Casimir bounds for a Heisenberg magnet in a field on the infinite honeycomb bilayer

Site i has spin sᵢ and spin vector Sᵢ (ħ = 1), for which its name also stands. Letters name the sites of a cell, subscripts give the cell's coordinates, and H is the sum of h over all translations. Enclose the ground-state energy per cell, e₀, for
  (a) h = a₀₀·b₀₀ + a₁₀·b₀₀ + a₀₁·b₀₀ + c₀₀·d₀₀ + c₁₀·d₀₀ + c₀₁·d₀₀ + a₀₀·c₀₀ + b₀₀·d₀₀ − 11(a₀₀ᶻ + b₀₀ᶻ + c₀₀ᶻ + d₀₀ᶻ), with all spins 5/2
  (b) h = a₀₀·b₀₀ + a₁₀·b₀₀ + a₀₁·b₀₀ + c₀₀·d₀₀ + c₁₀·d₀₀ + c₀₁·d₀₀ + 2a₀₀·c₀₀ + 2b₀₀·d₀₀ − 8(a₀₀ᶻ + b₀₀ᶻ + c₀₀ᶻ + d₀₀ᶻ), with all spins 5/2

Bounds are rounded outwards (lower ones down, upper ones up). Percentages come from the rounded numbers as printed.

(a) Giving each term its own lowest eigenvalue, e₀ ≥ −180. Larger blocks can do better, and the addition of angular momenta solves some of them. Translates of a term count as the same term.

Two groups of sites whose spins add up to p and q have, at total spin S, a scalar product of at least [S(S+1) − p(p+1) − q(q+1)]/2. When a block's field μ equals one of its allowed values of S, S(S+1)/2 − μS is least there. Allowing single bonds to take shares of the field, write h as the sum of the left sides in
  a₀₁·b₀₀ − 3(b₀₀ + a₀₁)ᶻ ≥ (12 − 2·(35/4))/2 − 9 = −47/4
  a₁₀·b₀₀ − 2(b₀₀ + a₁₀)ᶻ ≥ (6 − 2·(35/4))/2 − 4 = −39/4
  a₀₀·b₀₀ − 3(a₀₀ + b₀₀)ᶻ ≥ −47/4
  a₀₀·c₀₀ − 3(a₀₀ + c₀₀)ᶻ ≥ −47/4
  b₀₀·d₀₀ − 3(b₀₀ + d₀₀)ᶻ ≥ −47/4
  c₀₁·d₀₀ − 3(d₀₀ + c₀₁)ᶻ ≥ −47/4
  c₁₀·d₀₀ − 3(d₀₀ + c₁₀)ᶻ ≥ −47/4
  c₀₀·d₀₀ − 2(c₀₀ + d₀₀)ᶻ ≥ −39/4
The shared terms add up: −1·3 − 1·2 − 1·3 − 1·3 = −11 for a₀₀ᶻ, b₀₀ᶻ; −1·3 − 1·3 − 1·3 − 1·2 = −11 for c₀₀ᶻ, d₀₀ᶻ. So e₀ ≥ −90. Allowing stars (a site with some of its neighbours) gains nothing.

Allowing bipartite blocks (two groups with every bond between them), write h as the sum of the left sides in
  a₀₁·b₀₀ − 3(b₀₀ + a₀₁)ᶻ ≥ −47/4
  a₀₀·b₀₀ − 3(a₀₀ + b₀₀)ᶻ ≥ −47/4
  c₀₁·d₀₀ − 3(d₀₀ + c₀₁)ᶻ ≥ −47/4
  c₀₀·d₀₀ − 3(c₀₀ + d₀₀)ᶻ ≥ −47/4
  (b₀₀ + c₁₀)·(d₀₀ + a₁₀) − 5(b₀₀ + d₀₀ + a₁₀ + c₁₀)ᶻ ≥ (30 − 2·30)/2 − 25 = −40
Here −1·3 − 1·3 − 1·5 = −11 for a₀₀ᶻ, b₀₀ᶻ, c₀₀ᶻ, d₀₀ᶻ. So e₀ ≥ −87.

For an upper bound, take coherent spins in a plane that contains the field, with sites a to d at 300°, 60°, 60°, 300° from the field in every cell. Each bond gives its coupling times sᵢsⱼ times a cosine, and each site its field term with sᵢ times a cosine. Leaving out any zeros, ⟨h⟩ = (25/4)·(−1/2) + (25/4)·(−1/2) + (25/4)·(−1/2) + (25/4)·(−1/2) + (25/4)·(−1/2) + (25/4)·(−1/2) + (25/4)·(−1/2) + (25/4)·(−1/2) − (55/2)·(1/2) − (55/2)·(1/2) − (55/2)·(1/2) − (55/2)·(1/2) = −80.

Hence −87 ≤ e₀ ≤ −80, a gap of 8.8% of the trial energy's depth below the spectrum's mean (at 0).

(b) Term by term, e₀ ≥ −335/2.

Allowing single bonds to take shares of the field, write h as the sum of the left sides in
  a₀₁·b₀₀ − (b₀₀ + a₀₁)ᶻ ≥ (2 − 2·(35/4))/2 − 1 = −35/4
  a₁₀·b₀₀ − 2(b₀₀ + a₁₀)ᶻ ≥ −39/4
  a₀₀·b₀₀ − (a₀₀ + b₀₀)ᶻ ≥ −35/4
  2[a₀₀·c₀₀ − 2(a₀₀ + c₀₀)ᶻ] ≥ 2[(6 − 2·(35/4))/2 − 4] = −39/2
  2[b₀₀·d₀₀ − 2(b₀₀ + d₀₀)ᶻ] ≥ −39/2
  c₀₁·d₀₀ − (d₀₀ + c₀₁)ᶻ ≥ −35/4
  c₁₀·d₀₀ − (d₀₀ + c₁₀)ᶻ ≥ −35/4
  c₀₀·d₀₀ − 2(c₀₀ + d₀₀)ᶻ ≥ −39/4
Here −1 − 1·2 − 1 − 2·2 = −8 for a₀₀ᶻ, b₀₀ᶻ; −2·2 − 1 − 1 − 1·2 = −8 for c₀₀ᶻ, d₀₀ᶻ. So e₀ ≥ −187/2 = −93.5.

If the spins of two groups of sites add up to p ≥ q, the scalar product of their spin vectors is at least −q(p + 1). Allowing stars, write h as the sum of the left sides in
  (3/4)[a₀₁·b₀₀ − 2(b₀₀ + a₀₁)ᶻ] ≥ (3/4)[(6 − 2·(35/4))/2 − 4] = −117/16
  (3/4)[a₁₀·b₀₀ − 2(b₀₀ + a₁₀)ᶻ] ≥ −117/16
  (3/4)[a₀₀·b₀₀ − 2(a₀₀ + b₀₀)ᶻ] ≥ −117/16
  (7/4)[a₀₀·c₀₀ − 2(a₀₀ + c₀₀)ᶻ] ≥ (7/4)[(6 − 2·(35/4))/2 − 4] = −273/16
  (7/4)[b₀₀·d₀₀ − 2(b₀₀ + d₀₀)ᶻ] ≥ −273/16
  (3/4)[c₀₁·d₀₀ − 2(d₀₀ + c₀₁)ᶻ] ≥ −117/16
  (3/4)[c₁₀·d₀₀ − 2(d₀₀ + c₁₀)ᶻ] ≥ −117/16
  (3/4)[c₀₀·d₀₀ − 2(c₀₀ + d₀₀)ᶻ] ≥ −117/16
  (1/4)a₁₁·(b₁₀ + b₀₁ + b₁₁ + c₁₁) ≥ −(1/4)·(5/2)·11 = −55/8
  (1/4)d₀₀·(b₀₀ + c₀₀ + c₁₀ + c₀₁) ≥ −55/8
Here 3/4 + 1/4 = 1 for a₀₁·b₀₀, a₁₀·b₀₀, a₀₀·b₀₀, c₀₁·d₀₀, c₁₀·d₀₀, c₀₀·d₀₀; −(3/4)·2 − (3/4)·2 − (3/4)·2 − (7/4)·2 = −8 for a₀₀ᶻ, b₀₀ᶻ; 7/4 + 1/4 = 2 for a₀₀·c₀₀, b₀₀·d₀₀; −(7/4)·2 − (3/4)·2 − (3/4)·2 − (3/4)·2 = −8 for c₀₀ᶻ, d₀₀ᶻ. So e₀ ≥ −367/4 = −91.75.

Allowing bipartite blocks, write h as the sum of the left sides in
  a₁₀·b₀₀ − 2(b₀₀ + a₁₀)ᶻ ≥ −39/4
  c₁₀·d₀₀ − 2(d₀₀ + c₁₀)ᶻ ≥ −39/4
  (a₀₀ + d₀₀)·(b₀₀ + c₀₀) − 3(a₀₀ + b₀₀ + c₀₀ + d₀₀)ᶻ ≥ (12 − 2·30)/2 − 9 = −33
  (b₀₀ + c₀₁)·(d₀₀ + a₀₁) − 3(b₀₀ + d₀₀ + a₀₁ + c₀₁)ᶻ ≥ −33
Here −1·2 − 1·3 − 1·3 = −8 for a₀₀ᶻ, b₀₀ᶻ, c₀₀ᶻ, d₀₀ᶻ; 1 + 1 = 2 for a₀₀·c₀₀, b₀₀·d₀₀. So e₀ ≥ −171/2 = −85.5.

For an upper bound, take coherent spins in a plane that contains the field, with sites a to d at 270°, 60°, 60°, 270° from the field in every cell. Then ⟨h⟩ = (25/4)·(−√3/2) + (25/4)·(−√3/2) + (25/4)·(−√3/2) + (25/4)·(−√3/2) + (25/4)·(−√3/2) + (25/4)·(−√3/2) + (25/2)·(−√3/2) + (25/2)·(−√3/2) − 20·(1/2) − 20·(1/2) = −20 − 125√3/4 ≤ −74.1265.

Hence −85.5 ≤ e₀ ≤ −74.1265, a gap of 15% of the trial energy's depth below the spectrum's mean (at 0).